Bounds on the lowest ²Σ⁺ and ⁴Σ⁺ levels of Li₃H⁷⁺ (line, R = 1 bohr)

Three electrons move in the continuum around fixed nuclei: Li(1), Li(2), H and Li(3) lie on a line in that order, with spacing R, where R = 1. In atomic units Ĥ = h₁ + h₂ + h₃ + 1/r₁₂ + 1/r₁₃ + 1/r₂₃, with h = −∇²/2 − 3/r_Li(1) − 3/r_Li(2) − 1/r_H − 3/r_Li(3). Energies omit the nuclear repulsion, 2·3/1 + 9/1 + 3/2 + 9/2 + 9/3 = 24. The point group is C∞v, of whose rotations about the z axis only multiples of 45° are used to sort the states. In each of the sectors ²Σ⁺ (totally symmetric) and ⁴Σ⁺, the levels are E₀ ≤ E₁ ≤ …, with each multiplet counted once. Enclose E₀.

Bounds are rounded outwards (lower ones and ρ down, upper ones up). Percentage gaps come from the printed numbers.

The simplest bound unites the centres. With the hydrogen-like g_A = −∇²/2 − 10/r_A, h = (3/10)g_Li(1) + (3/10)g_Li(2) + (1/10)g_H + (3/10)g_Li(3), so dropping the repulsion and filling each g's shells gives at least −112.5 for doublets (1s² 2s) and −75 for quartets (1s 2s 2p). The states of h below −2.36 are counted by the eigenvalues above 1 of its Birman–Schwinger kernel. Expanding that in 2024 Sturmians, with a bound on the rest, shows that eigenvalue number 27 is at most 0.985, so there are only 26: 10×σ + 5×π + 2×δ + φ. Gaussian orbitals |i⟩ approximate those, and 2×π + 2×σ more allow for correlation. Bounds on their residuals prove h ≥ Σ eᵢ|i⟩⟨i| − 2.36(1 − P), where P projects on all 32. These are the main ones used below, with their radius about the centre of charge, their mean inverse distance from each kind of centre (which shows where they sit) and their e:

orbital | √⟨r²⟩ | ⟨1/r_Li(1)⟩ | ⟨1/r_Li(2)⟩ | ⟨1/r_H⟩ | ⟨1/r_Li(3)⟩ | e
1σ | 0.904 | 1.54 | 2.60 | 0.86 | 0.46 | −10.290
2σ | 1.33 | 2.06 | 1.31 | 0.92 | 0.87 | −8.405
3σ | 1.54 | 0.85 | 0.85 | 1.00 | 2.38 | −8.065
4σ | 1.20 | 0.68 | 1.15 | 1.60 | 1.16 | −5.726
1π | 1.3 | 0.84 | 1.08 | 0.76 | 0.48 | −5.411
5σ | 1.7 | 0.80 | 0.86 | 0.70 | 0.44 | −4.361
1δ | 1.8 | 0.55 | 0.66 | 0.59 | 0.44 | −3.497
1φ | 2.5 | 0.40 | 0.45 | 0.43 | 0.37 | −2.412

Without repulsion a configuration has its bare energy, the sum of its e. Bazley's projection restores part of the repulsion: by Cauchy–Schwarz, 1/r₁₂ is at least the operator that is (Q r₁₂ Q)⁻¹ on a set Q of orbital pairs and 0 elsewhere. One use of it is to split Ĥ into pairs, as half the sum of hᵢ + hⱼ + 2/rᵢⱼ. Each term is then above −17.509 (³Σ⁺) as a triplet and −17.912 (¹Σ⁺) as a singlet. That gives (3/4)(−17.509 − 17.912) ≥ −26.566 for doublets, which have on average 3/2 pairs of each kind, and (3/2)(−17.509) ≥ −26.264 for quartets, whose three pairs are all triplets. With the three projected repulsions kept together, a state with an electron outside P is only known to lie above the other two electrons' bound plus that electron's −2.36. That is a ceiling on the bounds, at −19.159 − 2.36 = −21.519 for doublets and −18.014 − 2.36 = −20.374 for quartets. With all pairs in Q, the sectors with the lowest bounds are:

sector | lowest configuration | bare | configurations | E₀ ≥
²Σ⁺ | (1σ)² 2σ | −10.290 − 10.290 − 8.405 = −28.985 | 1348 | −26.369
²Π | (1σ)² 1π | −10.290 − 10.290 − 5.411 = −25.991 | 1869 | −22.965
²Δ | (1σ)² 1δ | −10.290 − 10.290 − 3.497 = −24.077 | 1322 | −21.575
²Φ | (1σ)² 1φ | −10.290 − 10.290 − 2.412 = −22.992 | 859 | ceiling
⁴Σ⁺ | 1σ 2σ 3σ | −10.290 − 8.405 − 8.065 = −26.760 | 540 | −24.945
⁴Π | 1σ 2σ 1π | −10.290 − 8.405 − 5.411 = −24.106 | 859 | −22.083
⁴Δ | 1σ 2σ 1δ | −10.290 − 8.405 − 3.497 = −22.192 | 598 | −20.511
⁴Σ⁻ | 1σ (1π)² | −10.290 − 5.411 − 5.411 = −21.112 | 440 | ceiling
⁴Φ | 1σ 2σ 1φ | −10.290 − 8.405 − 2.412 = −21.107 | 381 | ceiling

The next bare energies in ²Σ⁺ are (1σ)² 3σ at −28.645, 1σ (2σ)² at −27.100 and 1σ 2σ 3σ at −26.760. The next bare energies in ⁴Σ⁺ are 1σ 2σ 4σ at −24.421, 1σ 3σ 4σ at −24.081 and 1σ 2σ 5σ at −23.056. With Q limited to pairs of the lowest orbitals (54 s in all), the ceiling and the first two levels' bounds are:

orbitals | ²Σ⁺ ceiling | E₀ ≥ | E₁ ≥ | ⁴Σ⁺ ceiling | E₀ ≥ | E₁ ≥
2 | −21.676 | −27.382 | −26.421 | −20.716 | −26.053 | −24.083
3 | −21.644 | −26.516 | −25.658 | −20.394 | −25.047 | −23.761
4 | −21.613 | −26.470 | −25.603 | −20.384 | −24.997 | −22.426
8 | −21.602 | −26.458 | −25.591 | −20.383 | −24.997 | −22.424
11 | −21.585 | −26.435 | −25.532 | −20.379 | −24.973 | −22.392
18 | −21.571 | −26.422 | −25.509 | −20.378 | −24.966 | −22.360
26 | −21.568 | −26.418 | −25.498 | −20.377 | −24.962 | −22.344
29 | −21.557 | −26.405 | −25.466 | −20.375 | −24.948 | −22.319
32 | −21.519 | −26.369 | −25.406 | −20.374 | −24.945 | −22.309

For a normalized ψ of K symmetrized correlated Gaussians, λ = ⟨Ĥ⟩ is an upper bound and r = (Ĥ − λ)ψ is the residual. If λ < ρ ≤ E₁, then (Ĥ − E₀)(Ĥ − ρ) ≥ 0, which gives Temple's E₀ ≥ λ − ‖r‖²/(ρ − λ). Even with half its kinetic energy, h is certified to stay above −17. So with T the electrons' kinetic energy and any s > 0, Ĥ + c ≥ (T + s)/2 for c = 51 + s/2. Dividing the product by Ĥ + c discounts the residual's short wavelengths, and gives the weighted bound E₀ ≥ λ − μ(ρ + c)/(ρ − λ) for a certified μ ≥ 2⟨r|(T + s)⁻¹|r⟩. Both norms are rounded up far enough to cover the rounding of λ.

²Σ⁺ has ρ = −25.406, s = 10 and c = 56:

K | λ | ‖r‖² | μ | Temple's bound | weighted bound | seconds
4 | −25.560 | 63.9 | 0.918 | −440.5 | −207.933 | 0.4
8 | −25.926 | 52.0 | 0.435 | −126.0 | −51.520 | 0.8
16 | −26.106 | 39.6 | 0.205 | −82.7 | −35.066 | 2.1
32 | −26.185 | 25.8 | 0.0768 | −59.4 | −29.202 | 5.3
64 | −26.215 | 16.2 | 0.0269 | −46.3 | −27.233 | 16
128 | −26.226 | 9.16 | 0.00822 | −37.4 | −26.533 | 55
256 | −26.2290 | 4.57 | 0.00185 | −31.79 | −26.2978 | 210

In the last row ρ − λ = 0.8230, so the weighted bound subtracts 0.00185·30.594/0.8230 ≤ 0.0688.

⁴Σ⁺ has ρ = −22.309, s = 10 and c = 56:

K | λ | ‖r‖² | μ | Temple's bound | weighted bound | seconds
4 | −24.364 | 72.2 | 0.765 | −59.5 | −36.906 | 0.3
8 | −24.636 | 51.2 | 0.310 | −46.7 | −29.125 | 0.8
16 | −24.785 | 40.6 | 0.153 | −41.2 | −26.867 | 1.7
32 | −24.842 | 24.5 | 0.0508 | −34.52 | −25.518 | 4.6
64 | −24.862 | 13.8 | 0.0146 | −30.27 | −25.055 | 15
128 | −24.8684 | 7.04 | 0.00327 | −27.62 | −24.9115 | 55
256 | −24.86969 | 3.24 | 0.000677 | −26.14 | −24.87860 | 210

In the last row ρ − λ = 2.56069, so the weighted bound subtracts 0.000677·33.691/2.56069 ≤ 0.00891.

Here are the lower bounds together. In brackets is each one's gap to the best upper bound, relative to the ionization energy (the ion's ground energy, from a separate trial function, less this level's upper bound: −19.033 + 26.229 = 7.196 for ²Σ⁺) and the mean electron repulsion (1.825 for ⁴Σ⁺).

method | ²Σ⁺ | ⁴Σ⁺
united centres | −112.5 (1199%) | −75 (2747%)
bare | −28.985 (38%) | −26.760 (104%)
pairs | −26.566 (4.7%) | −26.264 (76%)
Bazley, 32 orbitals | −26.369 (1.9%) | −24.945 (4.1%)
Temple | −31.79 (77%) | −26.14 (70%)
weighted | −26.2978 (0.96%) | −24.87860 (0.49%)
E₀ ∈ | [−26.2978, −26.2290] | [−24.87860, −24.86969]

⁴Σ⁺ − ²Σ⁺ is in [1.35040, 1.42811], and the first row whose bound on ⁴Σ⁺ proves that order is "Bazley, 32 orbitals". Adding 24 for the centres puts ²Σ⁺ above −2.298, at least 11.202 above separated ground-state Li²⁺ + Li²⁺ + Li²⁺ + H⁺ (−9/2 − 9/2 − 9/2 = −13.5). Adding 24 for the centres puts ⁴Σ⁺ above −0.879, at least 12.621 above separated ground-state Li²⁺ + Li²⁺ + Li²⁺ + H⁺. The lowest doublet is ²Σ⁺, as the same methods give ²Π ≥ −22.965, ²Δ ≥ −21.575 and at least −21.519 in every other sector. The lowest quartet is ⁴Σ⁺, as the same methods give ⁴Π ≥ −22.083, ⁴Δ ≥ −20.511 and at least −20.374 in every other sector. The last trial functions have these means, which are not bounds (Σ runs over the electrons or their pairs, and equivalent centres are averaged):

state | kinetic energy | r₁₂ | Σ1/rᵢⱼ | Σ1/r_Li(1) | Σ1/r_Li(2) | Σ1/r_H | Σ1/r_Li(3)
²Σ⁺ | 12.383 | 1.85 | 2.330 | 3.873 | 5.123 | 2.755 | 3.733
⁴Σ⁺ | 14.685 | 2.03 | 1.825 | 4.425 | 4.669 | 2.723 | 3.792